Extinction rate of a population with double branching and death by crowding

Each site of an infinite chain is empty (0) or holds a particle (1). Strings of adjacent sites change as follows:
1 → 0 at rate 1
010 → 111 at rate 0.25
111 → 101 at rate 0.25
Bound the gap α above the empty state: the supremum of the rates at which the mean particle number decays exponentially from every finite start.

Bounds are rounded outwards (lower ones down, upper ones up). Percentages come from the printed bounds.

Let [w] count the occurrences of a pattern w, with * for any site, and let a prime denote the expected rate of change. Empty sites can be eliminated, as in [10] = [1] − [11]. Then
[1]′ = −0.5[1] − [11] + 0.25[111]
[11]′ = 0.5[1] − 3[11] + 0.5[1*1] − 0.5[111] − 0.25[1*11] − 0.25[11*1] + 0.5[1111]
[111]′ = 0.25[1] − 0.5[11] + 0.5[1*1] − 3.5[111] − 0.5[1111] − 0.5[11*11] + 0.5[11111]

Lower bounds. These equations need not close. It is enough to find a combination F, at least a multiple of the particle number, with F′ ≤ −γF in every finite configuration; then α ≥ γ.
- F = [1] has F′ = −0.5[1] − [11] + 0.25[111]. On the configurations 1, 11, 101, 111, 1001, 1011, 1101, 1111, −F′/F is 0.50, 1.00, 0.50, 1.08, 0.50, 0.83, 0.83, 1.13. In general −F′ − 0.5F = 0.75[11] + 0.25[011] ≥ 0, so α ≥ 0.5.
- F = 10[1] − 3[11] = 7[1] + 3[01] has F′ = −6.5[1] − [11] − 1.5[1*1] + 4[111] + 0.75[1*11] + 0.75[11*1] − 1.5[1111]. On the configurations 1, 11, 101, 111, 1001, 1011, 1101, 1111, −F′/F is 0.65, 0.82, 0.73, 0.79, 0.65, 0.79, 0.79, 0.77. In general −F′ − 0.65F = 0.45[11] + 1.75[011] + 0.75[101] + 0.75[0011] + 0.75[0101] ≥ 0, so α ≥ 0.65.
- F = 20[1] − 9[11] + 2[111] = 13[1] + 5[01] + 2[010] has F′ = −14[1] + 6[11] − 3.5[1*1] + 2.5[111] + 2.25[1*11] + 2.25[11*1] − 5.5[1111] − [11*11] + [11111]. On the configurations 1, 11, 101, 111, 1001, 1011, 1101, 1111, −F′/F is 0.70, 0.71, 0.79, 0.70, 0.70, 0.73, 0.73, 0.72. In general −F′ − 0.7F = 0.1[11] + 1.25[0101] + 0.2[0110] + 1.25[1010] + 0.8[1111] + [01010] ≥ 0, so α ≥ 0.7.

Upper bounds. Ending the process once its particles span more than 3 sites only speeds the decay. The shapes 1, 11, 101, 111 then have the generator G = [[−1.25,0,0,0.25], [2,−2,0,0], [2,0,−2.5,0], [0,2,1.25,−3.25]]. The vector f = (19, 31, 22, 36) has −Gf = (14.75, 24, 17, 27.5) ≤ 0.777f, so α ≤ 0.777. Widths 2, 4, 6, 9, 12 with f optimized give 1.25, 0.723, 0.71197, 0.711460, 0.711455 (the last in 4 s).

An F with F′ ≥ −γF likewise gives α ≤ γ. Linear programs over the patterns up to each length, verified in integers, give:
length | α ≥ | α ≤ | seconds
1 | 0.500 | 1.25 | 0.2
2 | 0.660 | 0.814 | 0.2
3 | 0.7022 | 0.740 | 0.2
4 | 0.71060 | 0.7174 | 0.2
5 | 0.711410 | 0.7128 | 0.3
6 | 0.711440 | 0.71172 | 0.6
8 | 0.711440 | 0.711470 | 24

So 0.711440 ≤ α ≤ 0.711455, a width of 0.0021% of the upper bound. Counts of single sites reach 70% of the upper bound.